Lehmann's bounds on three ¹A₁′ levels of Li₃He⁹⁺ (centred triangle, R = 1 bohr)

Two electrons move in the continuum around fixed nuclei: Li(1), Li(2) and Li(3) form an equilateral triangle, at a distance R from He at its centre, where R = 1. In atomic units Ĥ = h₁ + h₂ + 1/r₁₂, with h = −∇²/2 − 2/r_He − 3/r_Li(1) − 3/r_Li(2) − 3/r_Li(3). Energies omit the nuclear repulsion, 3·6/1 + 3·9/1.7321 ≈ 33.588. The point group is D3h, with He at (0, 0, 0), Li(1) at (1.00, 0, 0), Li(2) at (−0.50, 0.87, 0) and Li(3) at (−0.50, −0.87, 0). In the sector ¹A₁′ (totally symmetric), the levels are E₀ ≤ E₁ ≤ …, with each multiplet counted once. Enclose the lowest few together.

Energy bounds are rounded outwards (lower ones and ρ down, upper ones up), and certified gaps are rounded up. Heights above E₀ and their percentages come from the printed bounds.

The states of h below −2.78 are counted by the eigenvalues above 1 of its Birman–Schwinger kernel. Expanding that in 2024 Sturmians, with a bound on the rest, shows that eigenvalue number 29 is at most 0.981, so there are only 28: 6×a₁′ + 6×e′ + 3×a₂″ + 3×e″ + a₂′. Gaussian orbitals |i⟩ approximate those, and a₂′ + 2×e′ + a₁′ + e″ more allow for correlation. Bounds on their residuals prove h ≥ Σ eᵢ|i⟩⟨i| − 2.78(1 − P), where P projects on all 36. These are the main ones used below, with their radius about the centre of charge, their mean inverse distance from each kind of centre (which shows where they sit) and their e:

orbital | √⟨r²⟩ | ⟨1/r_He⟩ | ⟨1/r_Li(1)⟩ | e
1a₁′ | 0.800 | 1.92 | 1.18 | −11.327
1e′ | 1.06 | 1.07 | 1.45 | −9.874
2a₁′ | 1.03 | 1.85 | 1.27 | −7.948
2e′ | 1.2 | 0.98 | 0.89 | −6.076
3a₁′ | 1.5 | 0.83 | 0.73 | −5.234
4a₁′ | 1.8 | 0.71 | 0.64 | −4.205

Without repulsion a configuration has its bare energy, the sum of its e. A state with an electron outside P is only known to lie above −11.327 − 2.78 = −14.107, a ceiling on every bound from these orbitals. Bazley's projection restores part of the repulsion: by Cauchy–Schwarz, 1/r₁₂ is at least the operator that is (Q r₁₂ Q)⁻¹ on a set Q of configurations and 0 elsewhere, so that replacement lowers every level.

Alone in Q, a configuration is lifted by 1/⟨r₁₂⟩, which is less than its true ⟨1/r₁₂⟩, while the others stay at their bare energies. The lowest few are:

sector | configuration | bare | ⟨r₁₂⟩ | bare + 1/⟨r₁₂⟩ | ⟨1/r₁₂⟩
¹A₁′ | (1a₁′)² | −11.327 − 11.327 = −22.654 | 1.032 | −21.69 | 1.28
¹A₁′ | (1e′)² | −9.874 − 9.874 = −19.748 | 1.057 | −18.80 | 1.53
¹A₁′ | 1a₁′ 2a₁′ | −11.327 − 7.948 = −19.275 | 1.118 | −18.38 | 1.43
¹A₁′ | 1a₁′ 3a₁′ | −11.327 − 5.234 = −16.561 | 1.624 | −15.95 | 0.775
¹A₁′ | 1e′ 2e′ | −9.874 − 6.076 = −15.950 | 1.605 | −15.33 | 0.842
¹A₁′ | (2a₁′)² | −7.948 − 7.948 = −15.896 | 1.301 | −15.13 | 1.14
¹A₁′ | 1a₁′ 4a₁′ | −11.327 − 4.205 = −15.532 | 1.851 | −14.99 | 0.666

That projection supplies a ρ ≤ Eₙ. Take the lowest n Ritz functions ψ of K correlated Gaussians, with upper bounds λ and residuals r = (Ĥ − λ)ψ. If their matrix of (Ĥ − x)(Ĥ − ρ) has k negative eigenvalues, then at least k levels lie between x and ρ, so Eₙ₋ₖ > x. That is Lehmann's bound. Even with half its kinetic energy, h is certified to stay above −17.7. So with T the electrons' kinetic energy and any s > 0, Ĥ + c ≥ (T + s)/2 for c = 35.4 + s/2. Dividing the product by Ĥ + c gives a weighted bound, in which (ρ + c)μ takes the place of ‖r‖² when x is near λ, for a certified μ ≥ 2⟨r|(T + s)⁻¹|r⟩. For comparison, "one by one" estimates the gap from applying that to single functions from the top down, each taking as its ρ the better of the result for the level above and Bazley's bound on it.

¹A₁′ has 7·8/2 (a₁′⊗a₁′) + 8·9/2 (e′⊗e′) + 3·4/2 (a₂″⊗a₂″) + 4·5/2 (e″⊗e″) + 2·3/2 (a₂′⊗a₂′) = 83 configurations. With Q made from the lowest orbitals:

orbitals | size of Q | E₀ ≥ | E₁ ≥ | E₂ ≥ | E₃ ≥
1 | 1 | −21.685 | −19.748 | −19.275 | −16.561
3 | 2 | −21.630 | −19.275 | −18.689 | −16.561
4 | 4 | −21.585 | −18.710 | −18.047 | −16.561
5 | 5 | −21.580 | −18.708 | −18.047 | −16.561
8 | 10 | −21.566 | −18.689 | −18.018 | −15.926
13 | 18 | −21.559 | −18.664 | −18.004 | −15.916
18 | 30 | −21.554 | −18.656 | −17.966 | −15.909
28 | 55 | −21.549 | −18.646 | −17.960 | −15.891
31 | 64 | −21.547 | −18.633 | −17.949 | −15.891
36 | 83 | −21.535 | −18.613 | −17.906 | −15.879

Take n = 3, ρ = −15.879, s = 10 and c = 40.4. In brackets is each Ritz value's gap to its weighted lower bound, with both rounded outwards:

K | λ₀ | λ₁ | λ₂ | seconds
6 | −21.172 (1.908) | −18.298 (4.014) | −17.403 (4.255) | 0.7
12 | −21.421 (0.505) | −18.439 (1.280) | −17.594 (1.963) | 1.2
24 | −21.463 (0.159) | −18.495 (0.351) | −17.669 (0.493) | 3.9
48 | −21.477 (0.025) | −18.511 (0.063) | −17.687 (0.105) | 11
96 | −21.4794 (0.0035) | −18.5139 (0.0071) | −17.690 (0.015) | 35
192 | −21.47977 (0.00033) | −18.51418 (0.00090) | −17.6910 (0.0019) | 140

At K = 192, the certified gaps compare with the estimates from the matrix's diagonal alone:

level | ‖r‖²/(ρ − λ) | unweighted gap | μ(ρ + c)/(ρ − λ) | weighted gap | one by one
E₀ | 1.08/5.60077 ≈ 0.19 | 0.20 | 7.19×10⁻⁵·24.521/5.60077 ≈ 0.00031 | 0.00033 | 0.00053
E₁ | 1.32/2.63518 ≈ 0.50 | 0.51 | 9.57×10⁻⁵·24.521/2.63518 ≈ 0.00089 | 0.00090 | 0.0026
E₂ | 1.27/1.8120 ≈ 0.70 | 0.70 | 0.000131·24.521/1.8120 ≈ 0.0018 | 0.0019 | 0.0018

level | leading configurations (uncertified) | best enclosure | height above E₀
E₀ | (1a₁′)² 97% | [−21.48010, −21.47977] | —
E₁ | (1e′)² 68%, 1a₁′ 2a₁′ 27% | [−18.51508, −18.51418] | [2.96469, 2.96592] (±0.021%)
E₂ | 1a₁′ 2a₁′ 69%, (1e′)² 27% | [−17.6929, −17.6910] | [3.78687, 3.78910] (±0.029%)